Casimir bounds for a Heisenberg magnet on an infinite decorated chain of three sites per cell

Site i has spin sᵢ and spin vector Sᵢ (ħ = 1). H is the sum of h over all shifts of the site numbers by multiples of 3. Enclose the ground-state energy per cell, e₀, for
  (a) h = 4S₁·S₂ + 4S₂·S₃ + S₂·S₅ + S₂·S₆ + S₃·S₆, with all spins 1/2
  (b) h = S₁·S₂ + S₂·S₃ + S₂·S₅ + S₂·S₆ + S₃·S₆, with spin 5/2 on site 1; 1/2 on sites 2 and 3
  (c) h = S₁·S₂ + S₂·S₃ + S₂·S₅ + S₂·S₆ + S₃·S₆, with spin 5/2 on sites 1 and 3; 1/2 on site 2

Bounds are rounded outwards (lower ones down, upper ones up). Percentages come from the rounded numbers as printed.

(a) Giving each term its own lowest eigenvalue, e₀ ≥ −33/4. Larger blocks can do better, and the addition of angular momenta solves some of them. Translates of a term count as the same term.

If the spins of two groups of sites add up to p ≥ q, the scalar product of their spin vectors is at least −q(p + 1). Allowing stars (a site with some of its neighbours), write h as the sum of the left sides in
  (1/2)S₁·S₂ ≥ −(1/2)·(1/2)·(3/2) = −3/8
  3S₂·(S₁ + S₃) ≥ −3·(1/2)·2 = −3
  (1/2)S₅·(S₂ + S₄ + S₆ + S₈ + S₉) ≥ −(1/2)·(1/2)·(7/2) = −7/8
  (1/2)S₆·(S₂ + S₃ + S₅ + S₉) ≥ −(1/2)·(1/2)·3 = −3/4
The shared terms add up: 1/2 + 3 + 1/2 = 4 for S₁·S₂; 3 + 1/2 + 1/2 = 4 for S₂·S₃; (1/2)·2 = 1 for S₂·S₅, S₃·S₆; 1/2 + 1/2 = 1 for S₂·S₆. So e₀ ≥ −5.

Over all pairs of a group with total spin S, Σ Sᵢ·Sⱼ = [S(S+1) − Σ sᵢ(sᵢ+1)]/2. Allowing fully connected groups, write h as the sum of the left sides in
  S₁·S₂ ≥ −(1/2)·(3/2) = −3/4
  (5/2)S₂·(S₁ + S₃) ≥ −(5/2)·(1/2)·2 = −5/2
  (1/2)S₅·(S₂ + S₄ + S₆ + S₈) ≥ −3/4
  S₂·S₃ + S₂·S₆ + S₃·S₆ ≥ (3/4 − 3·(3/4))/2 = −3/4
Here 1 + 5/2 + 1/2 = 4 for S₁·S₂; 5/2 + 1/2 + 1 = 4 for S₂·S₃; (1/2)·2 = 1 for S₂·S₅. So e₀ ≥ −19/4 = −4.75. Allowing bipartite blocks (two groups with every bond between them) gains nothing.

For an upper bound, take the state, repeated every six sites, with
  S₁ + S₃ (spin 1) and S₂ coupled to spin 1/2 down, with scalar product −1 and ⟨S₁ᶻ⟩ = ⟨S₃ᶻ⟩ = −1/3, ⟨S₂ᶻ⟩ = 1/6
  S₄ + S₆ (spin 1) and S₅ coupled to spin 1/2 up, with scalar product −1 and ⟨S₄ᶻ⟩ = ⟨S₆ᶻ⟩ = 1/3, ⟨S₅ᶻ⟩ = −1/6
In a group of sites at its largest spin p, Sᵢ acts as sᵢ/p times the group's spin, and an inner bond gives sᵢsⱼ. The moments follow from a rule: if spins p and q are coupled to total spin S with Sᶻ = S, the first has the mean z component [S(S+1) + p(p+1) − q(q+1)]/(2S + 2). A bond between separate factors of the state gives ⟨Sᵢᶻ⟩⟨Sⱼᶻ⟩. Two cells give e₀ ≤ [4·(−1/2) + 4·(−1/2) + (1/6)·(−1/6) + (1/6)·(1/3) + (−1/3)·(1/3) + 4·(−1/2) + 4·(−1/2) + (−1/6)·(1/6) + (−1/6)·(−1/3) + (1/3)·(−1/3)]/2 = −49/12 ≤ −4.0833.

Hence −4.75 ≤ e₀ ≤ −4.0833, a gap of 16% of the trial energy's depth below the spectrum's mean (at 0). A ring of 12 sites gives −4.211 (uncertified).

(b) Term by term, e₀ ≥ −19/4.

Allowing stars, write h as the sum of the left sides in
  (1/2)S₁·S₂ ≥ −7/8
  (1/2)S₅·(S₂ + S₄ + S₆ + S₈ + S₉) ≥ −(1/2)·(1/2)·(11/2) = −11/8
  (1/2)S₆·(S₂ + S₃ + S₅ + S₉) ≥ −3/4
Here 1/2 + 1/2 = 1 for S₁·S₂, S₂·S₃, S₂·S₆; (1/2)·2 = 1 for S₂·S₅, S₃·S₆. So e₀ ≥ −3.

Allowing fully connected groups, write h as the sum of the left sides in
  (1/2)S₁·S₂ ≥ −7/8
  (1/2)S₅·(S₂ + S₄ + S₈) ≥ −(1/2)·(1/2)·(9/2) = −9/8
  S₂·S₃ + S₂·S₆ + S₃·S₆ ≥ −3/4
Here 1/2 + 1/2 = 1 for S₁·S₂; (1/2)·2 = 1 for S₂·S₅. So e₀ ≥ −11/4 = −2.75. Allowing bipartite blocks gains nothing.

For an upper bound, take the state, repeated every six sites, with
  S₁ and S₂ coupled to spin 2 down, with scalar product −7/4 and ⟨S₁ᶻ⟩ = −7/3, ⟨S₂ᶻ⟩ = 1/3
  S₄ and S₅ coupled to spin 2 up, with scalar product −7/4 and ⟨S₄ᶻ⟩ = 7/3, ⟨S₅ᶻ⟩ = −1/3
  the singlet S₆·S₉ = −3/4
Two cells give e₀ ≤ [−7/4 + (1/3)·(−1/3) − 7/4 + (−1/3)·(1/3) − 3/4]/2 = −161/72 ≤ −2.2361.

Hence −2.75 ≤ e₀ ≤ −2.2361, a gap of 23% of the trial energy's depth below the spectrum's mean (at 0). A ring of 9 sites gives −2.317.

(c) Term by term, e₀ ≥ −59/4.

Allowing stars, write h as the sum of the left sides in
  (1/2)S₁·S₂ ≥ −7/8
  (1/2)S₅·(S₂ + S₄ + S₆ + S₈ + S₉) ≥ −(1/2)·(1/2)·(19/2) = −19/8
  (1/2)S₆·(S₂ + S₃ + S₅ + S₉) ≥ −(1/2)·(5/2)·7 = −35/4
Here 1/2 + 1/2 = 1 for S₁·S₂, S₂·S₃, S₂·S₆; (1/2)·2 = 1 for S₂·S₅, S₃·S₆. So e₀ ≥ −12.

Allowing fully connected groups, write h as the sum of the left sides in
  (1/2)S₁·S₂ ≥ −7/8
  (1/2)S₅·(S₂ + S₄ + S₈) ≥ −9/8
  S₂·S₃ + S₂·S₆ + S₃·S₆ ≥ (3/4 − 3/4 − 2·(35/4))/2 = −35/4
Here 1/2 + 1/2 = 1 for S₁·S₂; (1/2)·2 = 1 for S₂·S₅. So e₀ ≥ −43/4 = −10.75. Allowing bipartite blocks gains nothing.

For an upper bound, take the state, repeated every six sites, with
  S₁ and S₂ coupled to spin 2 up, with scalar product −7/4 and ⟨S₁ᶻ⟩ = 7/3, ⟨S₂ᶻ⟩ = −1/3
  S₅ and S₄ + S₆ (spin 5) coupled to spin 9/2 down, with scalar product −3 and ⟨S₄ᶻ⟩ = ⟨S₆ᶻ⟩ = −27/11, ⟨S₅ᶻ⟩ = 9/22
  S₃ᶻ = 5/2
Two cells give e₀ ≤ [−7/4 + (−1/3)·(5/2) + (−1/3)·(9/22) + (−1/3)·(−27/11) + (5/2)·(−27/11) − 3/2 − 3/2 + (9/22)·(−1/3) + (9/22)·(5/2) + (−27/11)·(5/2)]/2 = −1075/132 ≤ −8.1439.

Hence −10.75 ≤ e₀ ≤ −8.1439, a gap of 32% of the trial energy's depth below the spectrum's mean (at 0).